Lowest level of a polyomino of 15 squares with free, attractive and repulsive walls

· A · · · ·
B C D E · ·
F G H I J K
L M N O · ·

In the union of these 15 unit squares, a particle has the energy ∫|∇ψ|² + ∮αψ², so that ∂ψ/∂n + αψ = 0 on the boundary. Here α = 2 along the top of B, the right of A and the top of JK; α = −2 along the right of E, the bottom of JK and the right of K; and α = 0 (free, or Neumann) on every other wall. Bound the lowest eigenvalue λ, in the continuum, and decide its sign. Which shared edges matter most to the lower bound?

Bounds are rounded outwards (lower ones down, upper ones up). Gaps and losses come from the printed numbers.

A constant ψ gives λ ≤ (2×4 − 2×4)/15 = 0. Along a straight run of squares, the energy per unit probability is at least the lowest level of an interval with the same length and end coefficients.

direction | runs | length | α at the ends | level ≥
along x | A | 1 | 0, 2 | 1.1596
along x | BCDE | 4 | −2, 0 | −4.0001
along x | FGHIJK | 6 | −2, 0 | −4.0001
along x | LMNO | 4 | 0, 0 | 0
along y | ACGM | 4 | 0, 0 | 0
along y | BFL | 3 | 0, 2 | 0.2023
along y | DHN, EIO | 3 | 0, 0 | 0
along y | J, K | 1 | −2, 2 | −4

No square's two runs are cheaper than J's, so slicing gives λ ≥ −8.0001.

From above, try a piecewise bilinear ψ with these corner values:

 ·  0  0  ·  ·  ·  ·
 0  0  0  0  0  ·  ·
 0  0  0  0  0  0  2
 0  0  0  0  0  2 17
 0  0  0  0  0  ·  ·

Summed over A to O, ∫|∇ψ|² = (0 + 0 + 0 + 0 + 0 + 0 + 0 + 0 + 0 + 16 + 1036 + 0 + 0 + 0 + 0)/6 = 526/3 and ∫ψ² = (0 + 0 + 0 + 0 + 0 + 0 + 0 + 0 + 0 + 16 + 1468 + 0 + 0 + 0 + 0)/36 = 371/9. The integral of ψ² is 658/3 where α = −2 and 4/3 where α = 2. So λ ≤ −2346/371 ≤ −6.323.

Hersch's method gives each shared edge its own number p, and adds p∫ψ² over that edge to the energy on one side and −p∫ψ² on the other, which changes nothing in total. Each square then separates into intervals with these Robin coefficients at their ends (α at walls), and λ is at least the lowest square's level. The table gives each interval's two coefficients and its ground state, with rounded constants and coordinates measured within the square, and adds up the exact levels, each rounded down.

square | x ends: ground state | y ends: ground state | level ≥
A | (0, 2): cos(1.08x) | (−3.012, 0): cosh(3.03(1−y)) | 1.1596 − 9.1580 = −7.9984
B | (0, −2.912): cosh(2.93x) | (−0.363, 2): sin(0.762(1−y) + 0.36) | −8.5773 + 0.5809 = −7.9964
C | (2.912, −3.1): cosh(3.10x + 1.7) | (0.126, 3.012): sin(1.27(1−y) + 0.40) | −9.6125 + 1.6141 = −7.9984
D | (3.1, −2.832): sinh(2.83x + 1.5) | (0.017, 0): cos(0.130(1−y)) | −8.0152 + 0.0169 = −7.9983
E | (2.832, −2): sinh(1.99x + 0.87) | (−1.942, 0): cosh(2.01(1−y)) | −3.9476 − 4.0507 = −7.9983
F | (0, −2.868): cosh(2.89x) | (0.011, 0.363): cos(0.579y − 0.019) | −8.3286 + 0.3352 = −7.9934
G | (2.868, −2.78): sinh(2.78x + 2.1) | (−0.137, −0.126): cosh(0.519(1−y) − 0.25) | −7.7266 − 0.2689 = −7.9955
H | (2.78, −2.781): cosh(2.78x + 4.3) | (−0.226, −0.017): cosh(0.510(1−y) − 0.033) | −7.7340 − 0.2599 = −7.9939
I | (2.781, −3.373): cosh(3.37x + 1.2) | (3.051, 1.942): sin(1.84y + 0.54) | −11.3823 + 3.3867 = −7.9956
J | (3.373, −2.018): sinh(2.00x + 0.68) | (−2, 2): exp(−2y) | −3.9967 − 4.0000 = −7.9967
K | (2.018, −2): sinh(2.00x + 2.7) | (−2, 2): exp(−2y) | −3.9987 − 4.0000 = −7.9987
L | (0, −2.806): cosh(2.83x) | (0, −0.011): cosh(0.105y) | −7.9851 − 0.0111 = −7.9962
M | (2.806, −2.851): cosh(2.85x + 2.4) | (0, 0.137): cos(0.362y) | −8.1291 + 0.1309 = −7.9982
N | (2.851, −2.865): cosh(2.87x + 3.0) | (0, 0.226): cos(0.458y) | −8.2085 + 0.2099 = −7.9986
O | (2.865, 0): cos(1.18(1−x)) | (0, −3.051): cosh(3.06y) | 1.3925 − 9.3902 = −7.9977

Hence λ ≥ −7.9987, set by K. Subdividing tightens this. Each row below uses the optimal p on its grid for the lower bound, and Rayleigh–Ritz with piecewise biquadratic functions for the upper one. The best trial state's kinetic energy is 8.01. Graded parts grow as 1:3:5:… from both ends.

parts per side | numbers p | functions | lower | upper | gap/kinetic energy | time
1 | 20 | 81 | −7.9987 | −7.8754 | 1.5% | 10 ms
2 equal | 100 | 281 | −7.9984 | −7.9877 | 0.13% | 20 ms
4 graded | 440 | 1041 | −7.9982 | −7.9959 | 0.029% | 60 ms
8 graded | 1840 | 4001 | −7.99804 | −7.99784 | 0.0025% | 0.2 s
16 graded | 7520 | 15681 | −7.998008 | −7.997988 | 0.00025% | 1.1 s

The attraction pulls λ below zero, which the bilinear trial state is the first to prove.

The undivided squares give −7.999 with optimal p. Here one edge at a time is held at p = 0, a plain Neumann cut, and the others are re-optimized.

edge | size of its best p | λ ≥ | loss
J–K | 2.02 | −8.266 | 0.267
I–J | 3.37 | −8.006 | 0.007
I–O | 3.05 | −7.999 | <0.001
E–I | 1.94 | −7.999 | <0.001
N–O or F–G | 2.87 | −7.999 | <0.001
D–E | 2.83 | −7.999 | <0.001
H–I or G–H | 2.78 | −7.999 | <0.001
A–C | 3.01 | −7.999 | <0.001
B–C | 2.91 | −7.999 | <0.001
B–F | 0.36 | −7.999 | <0.001
C–D | 3.10 | −7.999 | <0.001
C–G | 0.13 | −7.999 | <0.001
D–H | 0.02 | −7.999 | <0.001
F–L | 0.01 | −7.999 | <0.001

No other edge costs more than the last row. The largest p, 3.37 at I–J, isn't the most needed: its two squares hold 1.7% of the best trial state, and those of J–K hold >99.9%.